Can H₆⁵⁺ as a piece of the face-centred cubic lattice hold together at any size?

Nuclei 1–6, each of charge 1, are fixed at (0,0,0), (0,1,1), (0,2,0), (1,0,1), (1,2,1) and (2,1,1), in units of a/√2. An electron in ℝ³, at distances r₁, …, r₆ from them, has H = −½Δ − 1/r₁ − … − 1/r₆ in atomic units. Does its ground energy E(a), plus the nuclear repulsion, ever fall below hydrogen's −0.5? If the charges are multiplied by t, below which t* does some size fall under the scaled atom's −0.5t²?

Bounds are rounded outwards (lower ones down, upper ones up), with coefficients of −1/a² rounded up and sizes after "up to" rounded down. The gap comes from the printed bounds.

The point group Cs makes the sites within {1,3} and {4,5} equivalent. The repulsion is u/a with u = 8/1 + 3/1.41 + 4/1.73, which with exact distances is between 12.4 and 12.5. So H₆⁵⁺ can be bound only where B = a(−0.5 − E) exceeds u.

Large a. For any vector field F, ‖∇ψ + Fψ‖² ≥ 0 shows that E is above the least value of W = potential + ½div F − ½F². Take F radial, of size Z(1 − r²/(0.5a)²), within 0.5a of each nucleus Z, and zero elsewhere. There the other charges Z′, at distances xa, attract by at most Φ/a + Gr/a², with Φ = Σ Z′/x and G = Σ Z′/(x(x − 0.5)). So W ≥ −Z²/2 − Φ/a − Gr/a² + (Z²r²/2 − 2Zr)/(0.5a)². Minimizing over r leaves −Z²/2 − Φ/a − (2 + 0.25G/Z)²/(0.5a²). Outside, W is harmonic, and it jumps up on leaving a sphere, so it is no lower. With exact distances and Φ and G rounded up, E is above the least of these:
site 1: Φ = 2/1 + 1/1.41 + 2/1.73 ≈ 3.87 and G = 2/(1×0.5) + 1/(1.41×0.914) + 2/(1.73×1.23) ≈ 5.72, giving −0.5 − 3.87/a − 23.6/a²;
site 2: Φ = 4/1 + 1/1.41 ≈ 4.71 and G = 4/(1×0.5) + 1/(1.41×0.914) ≈ 8.78, giving −0.5 − 4.71/a − 35.2/a²;
site 4: Φ = 3/1 + 1/1.41 + 1/1.73 ≈ 4.29 and G = 3/(1×0.5) + 1/(1.41×0.914) + 1/(1.73×1.23) ≈ 7.25, giving −0.5 − 4.29/a − 29.1/a²;
site 6: Φ = 2/1 + 1/1.41 + 2/1.73 ≈ 3.87 and G = 2/(1×0.5) + 1/(1.41×0.914) + 2/(1.73×1.23) ≈ 5.72, giving −0.5 − 3.87/a − 23.6/a².

Small a. E rises with a (Lieb–Simon) from the united atom's −18, so B ≤ u up to a = 12.4/17.5 ≥ 0.7. Birman–Schwinger floors carry that on. They keep 3 shells of Sturmians a site, and overstate the attraction by giving all later shells the next one's strength, 1/4:
E(0.7) ≥ −6.63 covers a ≤ 12.4/6.13, so up to 2.
E(2) ≥ −3.2 covers a ≤ 12.4/2.7, so up to 4.5.
E(4.5) ≥ −2.54 covers a ≤ 12.4/2.04, so up to 6.
From 6 on, the large-a formula gives B ≤ 10.6 ≤ 12.4. So no size of this H₆⁵⁺ is bound. With 1 and 2 shells the steps only get to 2.1 and 4. It takes 3 steps with 3 shells (60 ms) and 2 steps with 4 shells (60 ms).

Charges times t, at size a/t, have t² times the energy and t³ times the repulsion, so t* = sup B/u. (Below it the cluster beats one atom and bare nuclei, though it may still break up in other ways.) The floors below use 9 shells, or where starred Neumann bracketing with a sphere around each nucleus. Between rows E rises, and a²E lies above its chord, being a minimum of functions linear in a. That gives a ceiling on B throughout the stretch from the row before. The last column, from Gaussians, is uncertified.
a | E ≥ | B ≤ | B ≤, throughout | B ≈
0.5 | −8.136 | 3.82 | 4.07 | 3.82
1 | −5.165 | 4.67 | 4.67 | 4.66
1.5 | −3.823 | 4.99 | 4.99 | 4.98
2 | −3.054 | 5.11 | 5.11 | 5.10
2.5 | −2.557 | 5.15 | 5.15 | 5.13
3 | −2.209 | 5.13 | 5.15 | 5.10
4 | −1.762 | 5.05 | 5.14 | 4.99
5 | −1.501 | 5.01 | 5.06 | 4.87
6 | −1.346 | 5.08 | 5.08 | 4.79
8 | −1.196 | 5.57 | 5.57 | 4.73
10 | −1.143 | 6.43 | 6.43 | 4.72
12 | −1.108* | 7.30 | 7.30 | 4.71
15 | −0.9518* | 6.78 | 7.30 | 4.71
Beyond 15, the large-a formula gives B ≤ 7.06. At a = 2.5 a Sturmian trial function has E ≤ −2.542, so B reaches 5.1. The ceiling 7.3 comes from 12 ≤ a ≤ 15, where B is really about 4.71, so most of the slack there is in the floors. So 5.1/12.5 ≤ t* ≤ 7.3/12.4, or t* is in [0.408, 0.589], a gap of 44% of the lower end.